The order of the low levels of He₃H⁵⁺ (triangle with a tail, R = 1.25 bohr)

Two electrons move in the continuum around fixed nuclei: He(1), He(2) and H form an equilateral triangle of side R, and He(3) is a distance R beyond H, on the line from the triangle's centre, where R = 1.25. In atomic units Ĥ = h₁ + h₂ + 1/r₁₂, with h = −∇²/2 − 2/r_He(1) − 2/r_He(2) − 1/r_H − 2/r_He(3). Energies omit the nuclear repulsion, 3·2/1.25 + 4/1.25 + 2·4/2.415 ≈ 11.313. The point group is C2v, with He(1) at (0, 0.63, −0.82), He(2) at (0, −0.63, −0.82), H at (0, 0, 0.26) and He(3) at (0, 0, 1.51). Levels are numbered 1¹A₁, 2¹A₁, … in each sector. How much of their order can be proved?

Bounds are rounded outwards (lower ones down, upper ones up). Gaps come from the printed numbers.

The states of h below −1.16 are counted by the eigenvalues above 1 of its Birman–Schwinger kernel. Expanding that in 2024 Sturmians, with a bound on the rest, shows that eigenvalue number 29 is at most 0.983, so there are only 28: 12×a₁ + 7×b₂ + 6×b₁ + 3×a₂. Gaussian orbitals |i⟩ approximate those, and 4×a₁ + 3×b₂ + b₁ + a₂ more allow for correlation. Bounds on their residuals prove h ≥ Σ eᵢ|i⟩⟨i| − 1.16(1 − P), where P projects on all 37. These are the main ones used below, with their radius about the centre of charge, their mean inverse distance from each kind of centre (which shows where they sit) and their e:

orbital | √⟨r²⟩ | ⟨1/r_He(1)⟩ | ⟨1/r_H⟩ | ⟨1/r_He(3)⟩ | e
1a₁ | 1.06 | 1.43 | 1.06 | 0.50 | −5.797
2a₁ | 1.44 | 0.60 | 1.04 | 1.69 | −4.633
1b₂ | 1.29 | 1.50 | 0.78 | 0.43 | −4.363
3a₁ | 1.47 | 0.76 | 1.19 | 1.12 | −3.452
1b₁ | 1.5 | 0.74 | 0.78 | 0.50 | −3.180
2b₂ | 1.8 | 0.60 | 0.72 | 0.68 | −2.647
4a₁ | 2.1 | 0.62 | 0.59 | 0.45 | −2.545

Without repulsion a configuration has its bare energy, the sum of its e. A state with an electron outside P is only known to lie above −5.797 − 1.16 = −6.957, a ceiling on every bound from these orbitals. Bazley's projection restores part of the repulsion: by Cauchy–Schwarz, 1/r₁₂ is at least the operator that is (Q r₁₂ Q)⁻¹ on a set Q of configurations and 0 elsewhere, so that replacement lowers every level. Here Q holds all 1369 products, and the true Ĥ in the same space gives upper bounds (38 s). Each gap is relative to the level's distance below the one-electron ion at −5.788.

level | leading configuration (uncertified) | its bare energy | lower | upper | gap
1¹A₁ | (1a₁)² 94% | −5.797 − 5.797 = −11.594 | −10.602 | −10.537 | 1.4%
1³A₁ | 1a₁ 2a₁ 99% | −5.797 − 4.633 = −10.430 | −9.908 | −9.890 | 0.44%
2¹A₁ | 1a₁ 2a₁ 92% | −5.797 − 4.633 = −10.430 | −9.789 | −9.754 | 0.88%
1³B₂ | 1a₁ 1b₂ 99% | −5.797 − 4.363 = −10.160 | −9.447 | −9.415 | 0.88%
1¹B₂ | 1a₁ 1b₂ 88% | −5.797 − 4.363 = −10.160 | −9.063 | −8.973 | 2.8%
2³A₁ | 1a₁ 3a₁ 98% | −5.797 − 3.452 = −9.249 | −8.625 | −8.589 | 1.3%
2³B₂ | 2a₁ 1b₂ 98% | −4.633 − 4.363 = −8.996 | −8.493 | −8.472 | 0.78%
3¹A₁ | 1a₁ 3a₁ 85% | −5.797 − 3.452 = −9.249 | −8.484 | −8.402 | 3.1%
2¹B₂ | 2a₁ 1b₂ 86% | −4.633 − 4.363 = −8.996 | −8.444 | −8.404 | 1.5%
1³B₁ | 1a₁ 1b₁ 97% | −5.797 − 3.180 = −8.977 | −8.359 | −8.324 | 1.4%
4¹A₁ | (2a₁)² 84% | −4.633 − 4.633 = −9.266 | −8.357 | −8.266 | 3.7%
1¹B₁ | 1a₁ 1b₁ 93% | −5.797 − 3.180 = −8.977 | −8.272 | −8.206 | 2.7%
3³B₂ | 1a₁ 2b₂ 97% | −5.797 − 2.647 = −8.444 | −7.930 | −7.907 | 1.1%
3¹B₂ | 1a₁ 2b₂ 89% | −5.797 − 2.647 = −8.444 | −7.895 | −7.858 | 1.8%
5¹A₁ | (1b₂)² 62% | −4.363 − 4.363 = −8.726 | −7.846 | −7.771 | 3.8%
3³A₁ | 1a₁ 4a₁ 97% | −5.797 − 2.545 = −8.342 | −7.832 | −7.812 | 0.99%

The same calculation puts every other level at −7.770 or above, so exactly 9·1 + 7·3 = 30 states lie lower, counting each level's spin and spatial degeneracy. The proved order is 1¹A₁ < 1³A₁ < 2¹A₁ < 1³B₂ < 1¹B₂ < 2³A₁ < {2³B₂, 3¹A₁, 2¹B₂} < {1³B₁, 4¹A₁, 1¹B₁} < 3³B₂ < 3¹B₂ < {5¹A₁, 3³A₁}, with chains of overlapping enclosures in braces. Within braces, 2³B₂ lies below 2¹B₂; 1³B₁ lies below 1¹B₁. Repulsion puts 3¹B₂ below 5¹A₁, although 1a₁ 2b₂ starts 0.282 above (1b₂)².

Separate Temple–Lehmann bounds with correlated Gaussians narrow 1¹A₁ to [−10.542527, −10.542418], 1³A₁ to [−9.8916930, −9.8916237] and 1³B₂ to [−9.4167172, −9.4166380].

Where one configuration makes up at least half of both a triplet and a singlet of the same symmetry, the best of these enclosures test Hund's rule. The means are those of the pure configuration in each spin:

configuration | levels | ⟨r₁₂⟩ | ⟨1/r₁₂⟩ | singlet − triplet | lower level
1a₁ 2a₁ | 1³A₁, 2¹A₁ | 2.06, 1.82 | 0.545, 0.723 | [0.1026237, 0.1376930] | triplet
1a₁ 1b₂ | 1³B₂, 1¹B₂ | 1.53, 1.03 | 0.744, 1.33 | [0.3536380, 0.4437172] | triplet
1a₁ 3a₁ | 2³A₁, 3¹A₁ | 1.81, 1.64 | 0.657, 0.886 | [0.105, 0.223] | triplet
2a₁ 1b₂ | 2³B₂, 2¹B₂ | 2.15, 2.12 | 0.524, 0.589 | [0.028, 0.089] | triplet
1a₁ 1b₁ | 1³B₁, 1¹B₁ | 1.73, 1.53 | 0.670, 0.836 | [0.052, 0.153] | triplet
1a₁ 2b₂ | 3³B₂, 3¹B₂ | 2.12, 2.09 | 0.551, 0.611 | [0.012, 0.072] | triplet